Raising a lower bound with batches of operators: one N–O π bond and three lone pairs of thionitrous acid

Thionitrous acid (HNOS, SMILES SN=O). It lies in the xy plane. Bond lengths in Å: N–O 1.20. We keep 8 electrons in 5 localized RHF/6-31G* orbitals, and freeze the other 24. Filled in the mean field: 1 = sp(O), 2 = πz(N–O), 3 = p(O), 4 = pz(S). Empty: 5 = πz*(N–O).

Let a_p and b_p remove an up and a down electron from orbital p, and E_pq = a_p†a_q + b_p†b_q. Then H = Σ h_pq E_pq + ½ Σ (pq|rs) (E_pq E_rs − δ_qr E_ps) is defined by these rounded integrals, with h_pq = h_qp and (pq|rs) = (qp|rs) = (rs|pq). Any others are set to zero. That can drop small repulsion integrals. With that and the rounding, this H is only a model of the active space. Energies are in millihartree.
h11 = −4687, h22 = −3901, h33 = −4269, h44 = −2220, h55 = −3249, h13 = −20, h24 = 68, h25 = 627, h45 = −337
(11|11) = 875, (11|22) = 575, (11|33) = 736, (11|44) = 202, (11|55) = 496, (22|22) = 592, (22|33) = 582, (22|44) = 248, (22|55) = 551, (33|33) = 778, (33|44) = 223, (33|55) = 501, (44|44) = 451, (44|55) = 284, (55|55) = 580
(12|12) = 68, (13|13) = 122, (14|14) = 3, (15|15) = 57, (23|23) = 25, (24|24) = 11, (25|25) = 172, (34|34) = 2, (35|35) = 15, (45|45) = 34
(11|13) = 3, (11|24) = −42, (11|25) = −201, (11|45) = 73, (22|24) = −10, (22|25) = −61, (22|45) = 77, (33|24) = −33, (33|25) = −159, (33|45) = 69, (44|13) = 9, (44|24) = 7, (44|25) = 39, (44|45) = −45, (55|24) = 10, (55|25) = 26, (55|45) = 76
(12|14) = −14, (12|15) = −60, (13|25) = −2, (13|45) = −2, (14|15) = 13, (23|34) = −4, (23|35) = −18, (24|25) = 40, (24|45) = 3, (34|35) = 3

E₀ is the lowest energy of this finite-basis H for 8 electrons with total spin 0. ⟨H⟩ is linear in the moments γ_pq = ⟨E_pq⟩ and Γ(pq|rs) = ⟨E_pq E_rs⟩ − δ_qr γ_ps, the spin-free one- and two-electron reduced density matrices (RDMs). As H is real, we can take the state to be real, with γ_pq = γ_qp and Γ(pq|rs) = Γ(rs|pq) = Γ(qp|sr). Minimizing ⟨H⟩ over all values of the moments that meet a chosen set of necessary conditions is a semidefinite program, and gives a lower bound (the variational 2-RDM method, or bootstrap).

Our operators are the excitations E_pq, the triplet excitations M_pq = √6 b_p†a_q, the singlet pairs S_pq = b_q a_p + b_p a_q, the triplet pairs T_pq = √6 a_q a_p, the hole pairs S† and T†, and c_p = √2 a_p and c†. The square roots only clear fractions. Averaging a state over all directions of its spin leaves γ and Γ unchanged, so we always do so, for trial states too. Then γ and Γ determine the averages of our operators' products.

The N-representability conditions that we impose are:
- Sum rules, two for the number of electrons and one for the total spin: Σ γ_pp = 8, Σ_r Γ(pq|rr) = 7γ_pq and Σ_r Γ(pr|rq) = −2γ_pq.
- Box bounds: 0 ≤ γ_pp ≤ 2, 0 ≤ Γ(pp|qq) ≤ 4, and any other γ is within ±1 and Γ within ±2.
- ⟨A†A⟩ ≥ 0 for each single operator A above.
- The square O†O has ⟨O†O⟩ ≥ 0 for every real combination O of the operators in a chosen basis, so that their moment matrix ⟨A†B⟩ is positive semidefinite. It has a block for each type of operator, and the constant 1 counts as type E. Complete blocks give the P (S, T), Q (S†, T†) and G (E, M) conditions. With only two holes, Q alone would already be exact.

This H is small enough to diagonalize, so we do that first. To make a trial state, we take the main kets of the exact lowest state, and optimize and round their amplitudes. This trial state, which we don't normalize, gives an upper bound. In its kets, pq creates the singlet pair a_p†b_q† + a_q†b_p†, and pp creates a_p†b_p†.
ψ = 200|11 22 33 44⟩ − 43|11 33 44 55⟩ + 8|11 25 33 44⟩ − 5|11 22 33 55⟩ − 5|22 33 44 55⟩ − 4|11 22 33 45⟩ − 3|11 24 33 55⟩
Its energy is U ≈ −17695.476, and its correlation energy, counted from its first ket, is 39. The orbitals hold 2.00, 1.91, 2.00, 2.00 and 0.09 electrons. By the gap we mean U minus the lower bound, and by a gain or loss a rise or fall of the lower bound. We also solve with complete blocks beforehand, and use that bound and E₀ to judge our progress and decide when to stop.

We start with these operators in the basis:
Complete blocks: E
The bound is then −17731.2.

For a large molecule, one solve for each operator is too slow, so here we add batches of up to 4. A candidate is an operator or small group that would give its block a negative eigenvalue at the minimizer, and its square is that of the lowest eigenvector. In each round we shortlist up to 80 candidates, by cheap estimates that use ψ. Choices are made before rounding, and ties or very near ties are broken arbitrarily. Gains, losses and computed bounds follow from the rounded gaps, so a very small gain or loss shows as zero. Moments, matrix entries, weights and other diagnostics are each rounded from unrounded values, so they can disagree in the last digits, or show as zero when small. Numbers are computed in floating point unless they are called proved. Proved bounds are rounded outwards, and the windows between them come from the printed numbers, as do percentages. By the minimizer we mean the optimal moments, taken near their analytic centre if they aren't unique.

If a square averages to −v at the minimizer, forcing it up to zero should raise the bound by about kv²/2, where k is its stiffness. A new operator often gains more than that, since it allows other squares too. One extra solve gives the stiffness of every square: 1/k = gᵀ(∇²Φ)⁻¹g, where g is the gradient of that average with respect to the independent moments, and Φ = −μ Σ log det is the interior-point solver's barrier, summed over the blocks and scalar inequalities, at the central path's point with μ = gap/200.

Candidates can overlap, if they push the minimizer the same way. With C_ij = g_iᵀ(∇²Φ)⁻¹g_j, the overlap of two is C_ij/√(C_ii C_jj), and a batch's joint estimate is the maximum of w·v − wᵀCw/2 over weights w ≥ 0. We fill batches in several ways: by violation per operator, by estimate per operator, by whatever adds most to the joint estimate per operator, and by estimate within each of the two most promising blocks, if that gives a full batch that is new. To offset the factors √6, we divide the violations in blocks M, T and T† by 3 before comparing them. We then solve again for each batch and keep the best. The gains of single candidates and pairs are shown only for comparison, and the pairs are mostly those with the lowest and highest overlaps.

The dual solution is a certificate: it writes ⟨H⟩ as the bound plus nonnegative terms, such as weighted squares. A term's slack is its value in ψ, so the slacks add up to the gap and show where the bound, or ψ, falls short. In a tight certificate, an operator's square can therefore have a large weight only if the operator nearly annihilates ψ. A certificate's split into squares isn't unique, so squares that we quote in different places can come from different splits.

Round 1. The gap is 35.7.
Terms with most slack, taking at most one from each block: the square of E25 + 0.64 E44 + 0.49 E55 − 1.54 + … with weight 246 has 11; the square of S22† with weight 39 has 7; the square of M25 with weight 8.5 has 2.2.
The candidates in any of the batches:
add | lowest eigenvector of the enlarged matrix | eigenvalue −v | eigenvector's square in ψ | k | kv²/2 | gain
M15, M51 | M15 − 0.1 M51 | −0.072 | 0.045 | 620 | 1.6 | 3.2
M25, M52 | 0.9 M25 − 0.3 M52 | −0.68 | 0.085 | 63 | 15 | 16.6
S22, S55 | 0.9 S55 + 0.3 S22 | −0.44 | 0.054 | 130 | 13 | 14.4
S11†, S33† | 0.7 S11† + 0.7 S33† | −0.034 | 0.0012 | 2800 | 1.6 | 1.5
S22†, S55† | 0.9 S22† + 0.3 S55† | −0.46 | 0.065 | 140 | 15 | 17.0
Some pairs of them:
one | other | overlap | gain from both
M15, M51 | S11†, S33† | 0.42 | 4.3
M25, M52 | S22, S55 | 0.93 | 16.6
M25, M52 | S22†, S55† | 0.99 | 17.0
S22, S55 | S11†, S33† | −0.11 | 16.6
The batches:
filled by | candidates | sum of estimates | joint estimate | gain
most violated | S22†, S55†; S22, S55 | 28 | 15 | 17.0
highest estimates | S22†, S55†; M25, M52 | 30 | 15 | 17.0
best joint estimate | S22†, S55†; M15, M51 | 16.6 | 17 | 20.1
block S† only | S22†, S55†; S11†, S33† | 16.6 | 17 | 25.3
block M only | M25, M52; M15, M51 | 16.6 | 17 | 18.9
We keep S11†, S22†, S33† and S55†. To see why S22† and S55† go together, note that S22†|11 33 44 55⟩ = S55†|11 22 33 44⟩. These kets have amplitudes −43 and 200 in ψ, so they cancel in S22† + 0.21 S55†. Its square averages to 0.0001 in ψ, against 0.18 for S22† alone. The new certificate has S55† in the square of S22† + 0.75 S11† + 0.27 S55† + 0.26 S33†, with weight 47, and its cross terms with S55† supply 50 of the coefficient 172 of Γ(25|25) in ⟨H⟩.

Round 2. The gap is 10.36.
Slack in each block or other part of the certificate, leaving out any that rounds to zero: single operators 0.3, E 9.8, S† 0.3.
Terms with most slack: the square of E44 + 0.76 E25 − 0.55 E45 − 2.09 + … with weight 166 has 4.5.
The candidates in any of the batches:
add | eigenvector | −v | in ψ | k | kv²/2 | gain
M44, M45 | 0.9 M45 + 0.5 M44 | −0.046 | 0.0070 | 460 | 0.49 | 1.10
S22, S25, S44, S55 | 0.8 S55 + 0.5 S25 + 0.2 S22 + 0.1 S44 | −0.11 | 0.044 | 570 | 3.4 | 4.65
S24† | 0.7 S24† + 0.7 S22† − 0.1 S33† + 0.1 S55† + … | −0.065 | 0.0001 | 390 | 0.82 | 1.37
S25† | 0.7 S25† − 0.5 S22† − 0.4 S33† − 0.3 S11† + … | −0.10 | 0.001 | 680 | 3.4 | 6.00
S44† | 0.8 S44† + 0.4 S22† + 0.2 S11† + 0.2 S55† + … | −0.13 | 0.045 | 170 | 1.4 | 2.85
S45† | 0.7 S22† + 0.5 S45† + 0.3 S33† + 0.3 S11† + … | −0.032 | 0.0059 | 910 | 0.47 | 1.23
Some pairs of them:
one | other | overlap | gain from both
M44, M45 | S44† | −0.25 | 4.10
S22, S25, S44, S55 | S25† | 0.33 | 7.49
S22, S25, S44, S55 | S44† | 0.51 | 5.13
S25† | S45† | 0.49 | 6.09
The batches:
filled by | candidates | sum of estimates | joint estimate | gain
most violated | S44†; S25†; S24†; S45† | 6.09 | 4.7 | 9.95
highest estimates | S25†; S44†; S24†; S45† | 6.09 | 4.7 | 9.95
best joint estimate | S25†; S44†; M44, M45 | 5.29 | 5.1 | 9.01
block S only | S22, S25, S44, S55 | 3.4 | 3.7 | 4.65
We keep S24†, S25†, S44† and S45†. Since S25† puts an electron into the nearly full πz(N–O), it nearly annihilates ψ, and its square averages to only 0.0061 there. The new certificate has S25† in the square of S22† + 0.85 S11† − 0.65 S25† + 0.23 S55† + …, with weight 66, and its cross terms with S25† supply 210 of the coefficient 1254 of γ25 in ⟨H⟩.

Round 3. The gap is 0.408.
Slack by part: E 0.313, S† 0.095.
Terms with most slack: the square of E25 + 0.56 E44 + 0.51 E55 − 1.79 + … with weight 243 has 0.23; the square of S11† + 0.61 S33† − 0.18 S25† + 0.12 S22† + … with weight 128 has 0.09.
The candidates in any of the batches:
add | eigenvector | −v | in ψ | k | kv²/2 | gain
S12†, S15† | 0.7 S12† − 0.7 S15† | −0.0020 | 0 | 71000 | 0.14 | 0.266
S13† | 0.7 S13† − 0.6 S44† + 0.3 S11† − 0.1 S33† + … | −0.0027 | <0.00001 | 540 | 0.002 | 0.003
S23†, S35† | 0.9 S23† − 0.5 S35† | −0.0018 | 0 | 27000 | 0.044 | 0.079
T12†, T15† | 0.7 T12† − 0.7 T15† | −0.0019 | 0 | 80000 | 0.14 | 0.260
T14†, T34† | 0.7 T14† + 0.7 T34† | −0.0028 | 0 | 3400 | 0.013 | 0.008
T23†, T35† | 0.7 T23† − 0.7 T35† | −0.0016 | 0 | 56000 | 0.072 | 0.059
Some pairs of them:
one | other | overlap | gain from both
S12†, S15† | T12†, T15† | 0.97 | 0.266
S13† | S23†, S35† | 0.00 | 0.081
S13† | T12†, T15† | 0.02 | 0.263
T12†, T15† | T23†, T35† | 0.73 | 0.270
The batches:
filled by | candidates | sum of estimates | joint estimate | gain
most violated | S13†; S12†, S15† | 0.142 | 0.14 | 0.269
highest estimates | T12†, T15†; S12†, S15† | 0.28 | 0.15 | 0.266
best joint estimate | T12†, T15†; T14†, T34† | 0.153 | 0.16 | 0.273
block S† only | S12†, S15†; S23†, S35† | 0.184 | 0.15 | 0.316
block T† only | T12†, T15†; T23†, T35† | 0.212 | 0.15 | 0.270
We keep S12†, S15†, S23† and S35†. Since S12† puts an electron into the nearly full sp(O), it nearly annihilates ψ, and its square averages to about 0 there. The new certificate has S12† in the square of S12† − 0.49 S15† − 0.06 S35† + …, with weight 360, and its cross terms with S12† supply −355 of the coefficient −402 of Γ(11|25) in ⟨H⟩.

With 12 operators added, the bound is −17695.568 and the gap is 0.092. We stop here, because little is left to gain in this way.

Gains from completing one block: M → 0.015; S → 0.000; S† → 0.012; T → 0.000; T† → 0.015.
Completing every block, which gives all of P, Q and G, would leave a gap of 0.077. Adding the T1 and T2 conditions as well, ⟨O†O + OO†⟩ ≥ 0 for every cubic O, would leave 0.077.

Call an orbital full if it holds over 1.5 electrons in ψ, empty if under 0.5, and otherwise half-full. This is what the bound loses when a whole class of operators is taken out of the basis, leaving aside the constant and any linear operators:
block | takes electrons from | puts them into | operators | loss
E | full | full | 16 | 1078
E | empty | full | 4 | 78.6
E | full | empty | 4 | 1.841
E | empty | empty | 1 | 0.000
S† | – | full, full | 7 | 35.6
S† | – | empty, full | 4 | 6.07
S† | – | empty, empty | 1 | 28.56

The sum-of-squares certificate for the conditions that we chose, rounded to rational numbers and verified in exact arithmetic, proves E₀ ≥ −17695.569. These are some of its main squares:
weight | operator | slack
337 | S11† + 0.11 S33† − 0.08 S25† + 0.07 S22† + … | 0.001
187 | E25 + 0.33 E44 + 0.3 E55 − 1.66 + … | 0.004
187 | S44† − 0.34 S45† + 0.17 S24† + 0.05 S22† + … | <0.0001
118 | E42 − 0.69 E45 − 0.14 E11 + 0.43 + … | 0.004
110 | S22† − 0.37 S25† + 0.2 S55† + 0.15 S24† + … | 0.0002
11 | E45 − 0.44 E44 − 0.41 E55 + 2.35 + … | 0.001

With the trial state, we have proved −17695.569 ≤ E₀ ≤ −17695.476, a window of 0.093, or 0.24% of ψ's correlation energy. Our earlier diagonalization gave E₀ ≈ −17695.553, so the lower bound is off by 0.016 and the upper by 0.077.